The one-dimensional soft-Coulomb model of [He–He–H]⁺

Four electrons on a continuous line repel by w(r) = 1/√(r² + 1), in atomic units. Fixed nuclei of charges 2, 2 and 1 at x = −3, 1 and 3 attract each with v(x) = −2/√((x + 3)² + 1) − 2/√((x − 1)² + 1) − 1/√((x − 3)² + 1). E is the lowest singlet, and E′ the lowest triplet. Nuclear repulsion is not included.

Bounds, including those on v, orbital energies and Onsager's cost, are rounded outwards (lower ones down, upper ones up). Gaps and the percentage recovered come from the printed numbers.

Cutting the line at ±13 with Neumann conditions can only lower E, and v ≥ −0.404 outside. With one, two, three or four electrons out there, their repulsion dropped and the rest bounded as below, the energy is at least −5.917 − 0.404 = −6.321, −4.415 − 2 × 0.404 = −5.223, −2.484 − 3 × 0.404 = −3.696 or −4 × 0.404 = −1.616. So a lower bound for |x| < 13 holds on the whole line, up to −6.321.

At the nuclei, v(−3) = −2 − 2/√17 − 1/√37 = −2.649, v(1) = −2/√17 − 2 − 1/√5 = −2.932 and v(3) = −2/√37 − 2/√5 − 1 = −2.223. Inside the cuts, orbitals 1 to 6 have energies of at least −2.484, −2.181, −1.840, −1.478, −1.152, −0.894. Dropping w gives E ≥ −2 × 2.484 − 2 × 2.181 = −9.330.

Onsager: w is positive definite, so the four electrons with countercharges 1.4, 1.4 and 0.7 at −3, 1 and 3 have energy ≥ 0, self-terms included. In place of their repulsion, v becomes −0.6/√((x + 3)² + 1) − 0.6/√((x − 1)² + 1) − 0.3/√((x − 3)² + 1), at a cost of ½(4 + 1.4² + 1.4² + 0.7²)w(0) + 0.98w(2) + 1.96w(4) + 0.98w(6) ≤ 5.280. The new levels inside the cuts give E ≥ −2 × 0.690 − 2 × 0.550 − 5.280 = −7.760, recovering 64% of w's effect (about 2.46).

A preliminary trial state gives E ≤ −6.86. Bazley's inequality w ≥ P[P(w + c)⁻¹P]⁻¹P − c holds for any projection P and shift c > 0. If P keeps the orbital products with energy under the cutoff −6.86 + 6c, all others stay at or above −6.86, and a finite matrix gives the bound. Projected singly, the pairs in the orbitals (1,1,2,2), even or odd under exchange, would trade means for harmonic means:
pair | number | ⟨w⟩ | 1/⟨1/(w + 0.02)⟩ − 0.02
(1,1) even | 1 | 0.721 | 0.636
(1,2) odd | 3 | 0.314 − 0.030 ≈ 0.284 | 0.256
(1,2) even | 1 | 0.314 + 0.030 ≈ 0.344 | 0.279
(2,2) even | 1 | 0.686 | 0.548
First order is about −9.330 + 0.721 + 3 × 0.284 + 0.344 + 0.686 ≈ −6.727. The cutoff −6.74 keeps 93 singlets and gives −6.886. The best trial state's main configurations in the first eight orbitals have these uncertified weights.
orbitals | energy | in that matrix's lowest state | in the best trial state
(1,1,2,2) | −2 × 2.484 − 2 × 2.181 = −9.330 | 0.8324 | 0.8262
(1,2,2,3) | −2.484 − 2 × 2.181 − 1.840 = −8.686 | 0.0828 | 0.0829
(1,1,2,4) | −2 × 2.484 − 2.181 − 1.478 = −8.627 | 0.0408 | 0.0403
(1,2,2,4) | −2.484 − 2 × 2.181 − 1.478 = −8.324 | 0.0102 | 0.0115
(1,1,2,6) | −2 × 2.484 − 2.181 − 0.894 = −8.043 | 0.0055 | 0.0063
(1,1,2,5) | −2 × 2.484 − 2.181 − 1.152 = −8.301 | 0.0059 | 0.0060
(1,2,2,5) | −2.484 − 2 × 2.181 − 1.152 = −7.998 | 0.0046 | 0.0051
all others | – | 0.0178 | 0.0217

Rayleigh–Ritz with walls at ±13 gives upper bounds, and gaps are relative to w's effect, 2.46.
c | cutoff | Neumann states | lower | upper | gap | time
0.02 | −6.74 | 93 | −6.886 | −6.865 | 0.85% | 60 ms
0.15 | −5.96 | 255 | −6.8758 | −6.8678 | 0.33% | 0.11 s
0.3 | −5.06 | 674 | −6.8721 | −6.8686 | 0.14% | 0.29 s
With fewer states, Neumann cuts at ±5 give −6.946 inside but only −7.299 outside, and walls there give −6.785. Neumann cuts at ±7 give −6.874 inside and −6.749 outside, and walls there give −6.867. Altogether −6.8721 ≤ E ≤ −6.8686.

The same method encloses the other state.
state | bound without w (inside the cuts) | main orbitals and weight | lower | upper | minus E
lowest triplet | −8.989 | (1,1,2,3), 73% | −6.5845 | −6.5814 | [0.2841, 0.2907]

Moving the three nuclei gives:
spacings | nuclear repulsion | that plus E | E′ − E
3, 1 | 2w(1) + 4w(3) + 2w(4) = 3.1642 | [−4.5391, −4.5349] | [0.3753, 0.3868]
3.5, 1.5 | 2w(1.5) + 4w(3.5) + 2w(5) = 2.6005 | [−4.6609, −4.6571] | [0.3276, 0.3375]
4, 2 | 2w(2) + 4w(4) + 2w(6) = 2.19337 | [−4.6788, −4.6752] | [0.2841, 0.2907]
4.5, 2.5 | 2w(2.5) + 4w(4.5) + 2w(7) = 1.8933 | [−4.6547, −4.6490] | [0.2337, 0.2464]
5.5, 3.5 | 2w(3.5) + 4w(5.5) + 2w(9) = 1.4858 | [−4.5824, −4.5760] | [0.1471, 0.1610]
So along this path the total has a local minimum between (3.5, 1.5) and (4.5, 2.5).